Three electrons on a ring with two barriers

Three electrons (ħ = m = 1) move in the continuum on a ring of circumference 10, with −5 ≤ x ≤ 5, in the potential v(x) = 0.5χ[−1.5, −0.5] + 0.2χ[0.5, 1.5], where χ is 1 on its interval and 0 elsewhere. They have the softened Coulomb repulsion w(r) = 0.5/√(r² + 0.0625) along the chord r = (10/π)|sin(πΔx/10)|. E is the lowest doublet without flux. What does a flux Φ of half a quantum do?

Bounds, including those on w and one-electron levels, are rounded outwards (lower ones down, upper ones up). Gaps come from the printed numbers.

The lowest one-electron levels are:
Φ | orbital | free wavenumber | energy to first order in v | certified at least
0 | 1 | 0 | 0 + 0.070 | 0.041
0 | 2, 3 | ±(1/5)π | 0.197 + 0.070 ± 0.033 | 0.229, 0.307
0 | 4, 5 | ±(2/5)π | 0.790 + 0.070 ± 0.045 | 0.816, 0.903
½ | 1, 2 | ±(1/10)π | 0.049 + 0.070 ± 0.058 | 0.058, 0.150
½ | 3, 4 | ±(3/10)π | 0.444 + 0.070 ± 0.031 | 0.487, 0.542
Dropping w gives E ≥ 2 × 0.041 + 0.229 = 0.311, and w ≥ w(10/π) ≥ 0.156 for each of three pairs raises that to 0.779.

A preliminary trial state gives E ≤ 1.19. Bazley's inequality w ≥ P[P(w + c)⁻¹P]⁻¹P − c holds for any projection P and shift c > 0. If P keeps the orbital products with energy under the cutoff 1.19 + 3c, all others stay at or above 1.19, and a finite matrix gives the bound. Projected singly, the pairs in the orbitals (1,1,2), even or odd under exchange, would trade means for harmonic means:
pair | number | ⟨w⟩ | 1/⟨1/(w + 0.2)⟩ − 0.2
(1,1) even | 1 | 0.451 | 0.307
(1,2) odd | 1.5 | 0.402 − 0.200 ≈ 0.202 | 0.192
(1,2) even | 0.5 | 0.402 + 0.200 ≈ 0.602 | 0.415
First order is about 0.311 + 0.451 + 1.5 × 0.202 + 0.5 × 0.602 ≈ 1.366. The cutoff 1.79 keeps 29 doublets and gives 1.149. The best trial state's main configurations in the first eight orbitals have these uncertified weights.
orbitals | energy | in that matrix's lowest state | in the best trial state
(1,1,2) | 2 × 0.041 + 0.229 = 0.311 | 0.8353 | 0.7659
(1,2,3) | 0.041 + 0.229 + 0.307 = 0.577 | 0.0742 | 0.0872
(2,3,3) | 0.229 + 2 × 0.307 = 0.843 | 0.0370 | 0.0555
(1,3,4) | 0.041 + 0.307 + 0.816 = 1.164 | 0.0091 | 0.0153
(1,2,5) | 0.041 + 0.229 + 0.903 = 1.173 | 0.0090 | 0.0153
(1,1,3) | 2 × 0.041 + 0.307 = 0.389 | 0.0115 | 0.0150
(1,2,4) | 0.041 + 0.229 + 0.816 = 1.086 | 0.0073 | 0.0113
all others | – | 0.0166 | 0.0345

Rayleigh–Ritz gives upper bounds, and gaps are relative to w's effect, 0.873.
c | cutoff | states | lower | upper | gap | time
0.2 | 1.79 | 29 | 1.149 | 1.205 | 6.4% | 30 ms
0.7 | 3.29 | 82 | 1.172 | 1.188 | 1.8% | 40 ms
2 | 7.19 | 292 | 1.1808 | 1.1847 | 0.45% | 90 ms
5 | 16.19 | 1001 | 1.18322 | 1.18399 | 0.088% | 0.58 s
So 1.18322 ≤ E ≤ 1.18399. The trial state has ⟨Σw⟩ ≈ 0.746 and largest natural occupations 1.772, 0.973, 0.193, 0.035.

The same method encloses the other states.
state | bound without w | main orbitals and weight | lower | upper | minus E
lowest quartet at Φ = 0 | 0.577 | (1,2,3), 99% | 1.227146 | 1.227175 | [0.043156, 0.043955]
lowest doublet at Φ = ½ | 0.266 | (1,1,2), 80% | 1.13708 | 1.13784 | [−0.04691, −0.04538]
lowest quartet at Φ = ½ | 0.695 | (1,2,3), 99% | 1.343547 | 1.343574 | [0.159557, 0.160354]
The flux lowers the ground state by between 0.04538 and 0.04691. The ground state is a doublet at both fluxes.

Other repulsions give:
w | ground state at Φ = 0 | at Φ = ½ | shift
0.05/√(r² + 0.0625) | doublet [0.41537, 0.41549] | doublet [0.37035, 0.37047] | [−0.04514, −0.04490]
0.125/√(r² + 0.0625) | doublet [0.56128, 0.56183] | doublet [0.51558, 0.51613] | [−0.04625, −0.04515]
0.25/√(r² + 0.0625) | doublet [0.7851, 0.7865] | doublet [0.7389, 0.7404] | [−0.0476, −0.0447]
0.75/√(r² + 0.0625) | doublet [1.5401, 1.5420] | doublet [1.4941, 1.4960] | [−0.0479, −0.0441]